Bounds on two electrons on six charges 5/4 (regular hexagon, R = 1.5 bohr) carried over from other molecules

Two electrons move in the continuum around fixed point charges: X(1), X(2), X(3), X(4), X(5) and X(6) go round a regular hexagon of side R, where R = 1.5. In atomic units Ĥ = h₁ + h₂ + 1/r₁₂, with h = −∇²/2 − (5/4)/r_X(1) − (5/4)/r_X(2) − (5/4)/r_X(3) − (5/4)/r_X(4) − (5/4)/r_X(5) − (5/4)/r_X(6). Energies omit the Coulomb energy among the centres, 6·(25/16)/1.5 + 6·(25/16)/2.598 + 3·(25/16)/3 ≈ 11.421. The point group is D6h, with X(1) at (1.50, 0, 0) and the others placed by symmetry. How well do certified results for other charges and sizes bound the energy E of its lowest singlet and triplet, with no new integral?

Bounds are rounded outwards (lower ones down, upper ones up), with L/κ and its weighted sum rounded down and the cost of missing charge up. Percentages come from the printed numbers.

Let another molecule have the certified lower bound L, and fit on some of these centres when enlarged κ times. Scaling gives κT − ΣZ/r + 1/r₁₂ ≥ L/κ with its charges Z, where T is the kinetic energy. Averaging over equivalent placings shares those charges out. From a library of solved molecules of comparable charge and size, a linear program picks some, with weights w that use no more repulsion than Ĥ has (Σw ≤ 1), and leave a share t = 1 − Σwκ ≥ 0 of T. If charges totalling z are missing once w is rounded down, they and tT are bounded like a hydrogenic atom, which costs z²/t for singlets and 5z²/(8t) for triplets. Then E is at least Σ wL/κ less that cost. Each row names a molecule, its charges and the centres that it is put on, and κ is the first two centres' distance here over that in the molecule (rounded up if irrational).

singlets of diatomics | L | κ | Z at X(1) | L/κ | w
Be₂⁶⁺ (4, 4) on X(1), X(4) | −18.805 | 3/2.5 = 1.2 | 4/3 | −15.671 | 0.159
B₂⁸⁺ (5, 5) on X(1), X(3) | −29.508 | 2.598076/2 ≈ 1.29904 | 5/3 | −22.716 | 0.622
weighted sum |  | 0.99880288 | 1873/1500 | −16.6211 | 0.781

With z = 6·1/750 and t = 0.00119712, E ≥ −16.6211 − 0.0535 = −16.6746.

singlets of up to four centres | L | κ | Z at X(1) | L/κ | w
Be₃¹⁰⁺ (4, 4, 4) on X(1), X(2), X(3) | −27.412 | 1.5/1.25 = 1.2 | 2 | −22.844 | 5/24
He₄⁶⁺ (2, 2, 2, 2) on X(1), X(2), X(3), X(4) | −12.237 | 1.5/1.25 = 1.2 | 4/3 | −10.198 | 0.625
weighted sum |  | 1 | 1.25 | −11.1330 | 5/6

No charge is missing, so E ≥ −11.1330.

singlets of up to six centres | L | κ | Z at X(1) | L/κ | w
H₆⁴⁺ (1, 1, 1, 1, 1, 1) on X(1), X(2), X(3), X(4), X(5), X(6) | −6.996 | 1.5/1.25 = 1.2 | 1 | −5.830 | 11/36
H₆⁴⁺ (1, 1, 1, 1, 1, 1) on X(1), X(2), X(3), X(4), X(5), X(6) | −4.859 | 1.5/2 = 0.75 | 1 | −6.479 | 4/9
He₆¹⁰⁺ (2, 2, 2, 2, 2, 2) on X(1), X(2), X(3), X(4), X(5), X(6) | −16.945 | 1.5/1.25 = 1.2 | 2 | −14.121 | 0.25
weighted sum |  | 1 | 1.25 | −8.1912 | 1

No charge is missing, so E ≥ −8.1912. From above, the library's best singlet trial function for this shape, that of H₆⁴⁺ (1, 1, 1, 1, 1, 1) on X(1), X(2), X(3), X(4), X(5), X(6), with κ = 0.75, has T ≤ 1.037, 1/r₁₂ ≤ 0.394 and Σ1/r ≥ 1.047 at X(1)/X(2)/X(3)/X(4)/X(5)/X(6), so E ≤ 1.037/0.75² + (0.394 − 7.5·1.047)/0.75 ≤ −8.101.

triplets of diatomics | L | κ | Z at X(1) | L/κ | w
Be₂⁶⁺ (4, 4) on X(1), X(4) | −18.805 | 3/2.5 = 1.2 | 4/3 | −15.671 | 0.159
B₂⁸⁺ (5, 5) on X(1), X(3) | −29.508 | 2.598076/2 ≈ 1.29904 | 5/3 | −22.716 | 0.622
weighted sum |  | 0.99880288 | 1873/1500 | −16.6211 | 0.781

With z = 6·1/750 and t = 0.00119712, E ≥ −16.6211 − 0.0335 = −16.6546.

triplets of up to four centres | L | κ | Z at X(1) | L/κ | w
Be₃¹⁰⁺ (4, 4, 4) on X(1), X(2), X(3) | −26.903 | 1.5/1.25 = 1.2 | 2 | −22.420 | 5/24
He₄⁶⁺ (2, 2, 2, 2) on X(1), X(2), X(3), X(4) | −11.723 | 1.5/1.25 = 1.2 | 4/3 | −9.770 | 0.625
weighted sum |  | 1 | 1.25 | −10.7771 | 5/6

No charge is missing, so E ≥ −10.7771.

triplets of up to six centres | L | κ | Z at X(1) | L/κ | w
H₆⁴⁺ (1, 1, 1, 1, 1, 1) on X(1), X(2), X(3), X(4), X(5), X(6) | −6.447 | 1.5/1.25 = 1.2 | 1 | −5.373 | 11/36
H₆⁴⁺ (1, 1, 1, 1, 1, 1) on X(1), X(2), X(3), X(4), X(5), X(6) | −4.666 | 1.5/2 = 0.75 | 1 | −6.222 | 4/9
He₆¹⁰⁺ (2, 2, 2, 2, 2, 2) on X(1), X(2), X(3), X(4), X(5), X(6) | −16.403 | 1.5/1.25 = 1.2 | 2 | −13.670 | 0.25
weighted sum |  | 1 | 1.25 | −7.8246 | 1

No charge is missing, so E ≥ −7.8246. From above, the library's best triplet trial function for this shape, that of H₆⁴⁺ (1, 1, 1, 1, 1, 1) on X(1), X(2), X(3), X(4), X(5), X(6), with κ = 0.75, has T ≤ 1.323, 1/r₁₂ ≤ 0.322 and Σ1/r ≥ 1.051 at X(1)/X(2)/X(3)/X(4)/X(5)/X(6), so E ≤ 1.323/0.75² + (0.322 − 7.5·1.051)/0.75 ≤ −7.728.

Solving this system directly shows the losses. In brackets is each bound's distance from the direct upper bound, relative to the ionization energy (the ion's ground energy, from a separate trial function, less this level's upper bound: −4.367 + 8.120 = 3.753 for ¹A₁g, −4.367 + 7.741 = 3.374 for ³E₁u):

spin | direct enclosure | direct, without electron repulsion | carried lower bounds | carried upper bound
singlet | [−8.120634, −8.120516] | −8.736 (16%) | −16.6746 (228%), −11.1330 (80%), −8.1912 (1.9%) | −8.101 (0.52%)
triplet | [−7.741708, −7.741389] | −8.189 (13%) | −16.6546 (264%), −10.7771 (90%), −7.8246 (2.5%) | −7.728 (0.40%)

The carried bounds alone put the triplet at least 0.2764 above the singlet.